A Delsarte–Yudin test of the mirrors of the reflection group G(4, 4, 6) as a ground state of 1/(r² + 1)² on ℂP⁵

N = 60 pure states of a system with 6 levels act as classical particles. Unit vectors x and y have the distance r = √(1 − |⟨x,y⟩|²). The energy E sums 1/(r² + 1)² over all 1770 pairs, and E₀ is its minimum. The candidate is the states (|i⟩ + ω|j⟩)/√2 with i < j and ω⁴ = 1.

Bounds are rounded outwards (lower ones down, upper ones up). Unlike other decimals, differences from a bound (also as percentages) use its printed value.

On the same two levels, the other phases give |1 + ω|²/4 = 1/2, 0, 1/2. The 32 states that share one level give 1/4, and the rest are orthogonal.

With t = |⟨x,y⟩|², a pair has f(t) = 1/(2 − t)². The zonal polynomials of ℂP⁵ are P₁ = (6t − 1)/5, P₂ = (28t² − 14t + 1)/15, P₃ = (120t³ − 108t² + 24t − 1)/35, P₄ = (495t⁴ − 660t³ + 270t² − 36t + 1)/70, … Decimals are calculated from unrounded values, and then rounded.
t | partners n | f | P₁ | P₂ | P₃ | P₄
0 | 25 | 1/4 | −1/5 | 1/15 | −1/35 | 1/70
1/4 | 32 | 16/49 | 1/10 | −1/20 | 1/280 | 127/17920
1/2 | 2 | 4/9 | 2/5 | 1/15 | −1/35 | −17/1120
So E/N = ½ Σ n f = 31025/3528. The candidate's structure factors S_k = 1 + Σ n P_k are S₁ = 0, S₂ = 6/5, S₃ = 12/35, S₄ = 87/56, so it's a 1-design. Any configuration's S_k are sums of squares, and for h = Σ c_k P_k,
2E/N = 60c₀ − h(1) + Σ n (f − h) + Σ_(k≥1) c_k S_k.
A bound needs h ≤ f and c₁, c₂, … ≥ 0.

Interpolating f at its own 0, 1/4, 1/4, 1/2, 1/2 gives Newton coefficients 1/4, 15/49, 92/343, 776/3087, 2000/9261, and h = 0.303686 + (108545/333396) P₁ + (195211/950796) P₂ + (1123/11907) P₃ + (4000/130977) P₄. It proves E₀/N ≥ 8.6308, and misses the candidate by (c₂S₂ + c₃S₃ + c₄S₄)/2 ≈ 0.163.

In an ideal 2-design, the 59 partners would have Σt = 9, Σt² = 13/7. Radau quadrature puts them at 0 and the root of 63t − 13, with weights 15.38, 43.62. The divided differences of f at 0, 13/63, 13/63 are
order 0: 1/4, 3969/12769, 3969/12769
order 1: 15057/51076, 0.34659
order 2: 0.251003
Newton's products expand as
t = 1/6 + (5/6) P₁
t(t − 13/63) = 5/378 + (185/756) P₁ + (15/28) P₂
So h = 0.302453 + 0.307086 P₁ + 0.134466 P₂. The slack f − h = (3969/5771588)t(t − 13/63)²(956 − 365t)/(2 − t)² is nonnegative on [0, 1). Hence E₀/N ≥ (60c₀ − h(1))/2 ≈ (60 × 0.302453 − 0.744005)/2, and
8.7015 ≤ E₀/N ≤ 8.7940.

These bounds differ by 0.0925, which is 56% of the 0.166 saved over random positions. Of the slack, 1.6% comes from t = 1/4, 11.0% from t = 1/2 and 87.4% from S₂. The candidate is not a ground state: numerical descent reaches a verified E/N ≤ 8.7045, which is below the candidate's E/N by 0.0894, or 97% of the gap. So 8.7015 ≤ E₀/N ≤ 8.7045.

Lower degrees give 8.64 (degree 1, contacts at 0.153).